Exact dimer ground states of a spin-(½, ½, 1) chain with one dimer and a lone spin per cell

Each cell n ∈ ℤ has spins aₙ, bₙ and cₙ of lengths ½, ½ and 1 (ħ = 1), in that order. With Tₙ = aₙ + bₙ,

H = D + λV, D = Σₙ 0.5 Tₙ², V = Σₙ [aₙ·Tₙ₊₁ + bₙ·Tₙ₊₁ + cₙ·Tₙ₊₁ + aₙ₊₁·Tₙ].

Singlets on these dimers have energy 0. Bracket the range −λ₋ ≤ λ ≤ λ₊ in which no state is lower.

Bounds are rounded outwards (lower ones down, upper ones up), but values after ≈ are rounded to the nearest. Percentages come from the printed bounds.

If C is a spin, or a sum of spins, outside a dimer of total spin T, and has length at most ℓ, then −r T²/2 ≤ C·T ≤ ℓ T²/2, with r = 1 for ℓ = ½ and ℓ + 1 otherwise, the triplet being the worst case. H ≥ 0 as long as each dimer's term in D pays for its terms in λV.

For λ > 0, the terms of V, grouped by dimer, obey (aₙ₋₁ + bₙ₋₁ + cₙ₋₁ + aₙ₊₁)·Tₙ ≥ −(7/2) Tₙ²/2, so λ₊ ≥ 2/7. H is also the sum of the translates of

0.1 T₁² + 0.35 T₂² + 0.05 T₃² + λ[0.6 a₁·T₂ + 0.4 a₂·T₃ + 0.6 b₁·T₂ + 0.4 b₂·T₃ + c₁·T₂ + 0.3 a₂·T₁ + 0.7 a₃·T₂],

which on a₁…b₃ first turns negative at |λ| = 0.2935 for total spin 0, 0.2919 for 1, 0.2919 for 2 and 0.2919 for 3 (and no sooner for any other), so λ₊ ≥ 0.291.

Any state with ⟨λV⟩ < 0 wins once |λ| > ⟨D⟩/|⟨V⟩|. Trial states that gained little or nothing are left out. As a product state that repeats every two cells, couple c₁ + a₃ (spin 3/2) with b₂ to total spin 1, pointing up, so that ⟨c₁·b₂⟩ = −5/6, ⟨b₂·a₃⟩ = −5/12, ⟨cᶻ₁⟩ = 5/6, ⟨aᶻ₃⟩ = 5/12 and ⟨bᶻ₂⟩ = −1/4; likewise c₂ + a₄ with b₃, pointing down. Per cell this has ⟨D⟩ = 41/48 and ⟨V⟩ = −91/36, so λ₊ ≤ 123/364 ≈ 0.3379. Matrix-product states of bond dimension χ give λ₊ ≤ 0.9827/3.1574 ≤ 0.3113 (χ = 4), 0.9710/3.1507 ≤ 0.3082 (χ = 8) and 0.9661/3.1464 ≤ 0.3071 (χ = 16). The shares printed above for a₁…b₃ are rounded, so its optimized bound below is higher. Sharing each term among its copies in a cluster, equally or optimally, gives these lower bounds on λ₊:

best cluster tried of each length | equal shares | optimized | short of 0.3071 by | time
a₁…b₂ | 0.2499 | 0.257 | 16% | 0.03 s
c₁…b₃ | 0.255 | 0.259 | 16% | 0.03 s
a₁…a₃ | 0.233 | 0.285 | 7.2% | 0.04 s
a₁…b₃ | 0.2459 | 0.292 | 4.9% | 0.1 s
c₁…b₄ | 0.279 | 0.292 | 4.9% | 0.4 s
b₁…b₄ | 0.279 | 0.293 | 4.6% | 2 s
a₁…b₄ | 0.260 | 0.295 | 3.9% | 11 s

So 0.295 ≤ λ₊ ≤ 0.3071. The lower bound comes from the row a₁…b₄, and the upper from the state with χ = 16, by separate certificates that are not printed.

For λ < 0, the terms of −V, grouped by dimer, obey −(aₙ₋₁ + bₙ₋₁ + cₙ₋₁ + aₙ₊₁)·Tₙ ≥ −(5/2) Tₙ²/2, so λ₋ ≥ 2/5.

As a product state that repeats every cell, point a₁, b₁, c₁ up. Per cell this has ⟨D⟩ = 1 and ⟨V⟩ = 5/2, so λ₋ ≤ 2/5. So λ₋ = 2/5 exactly.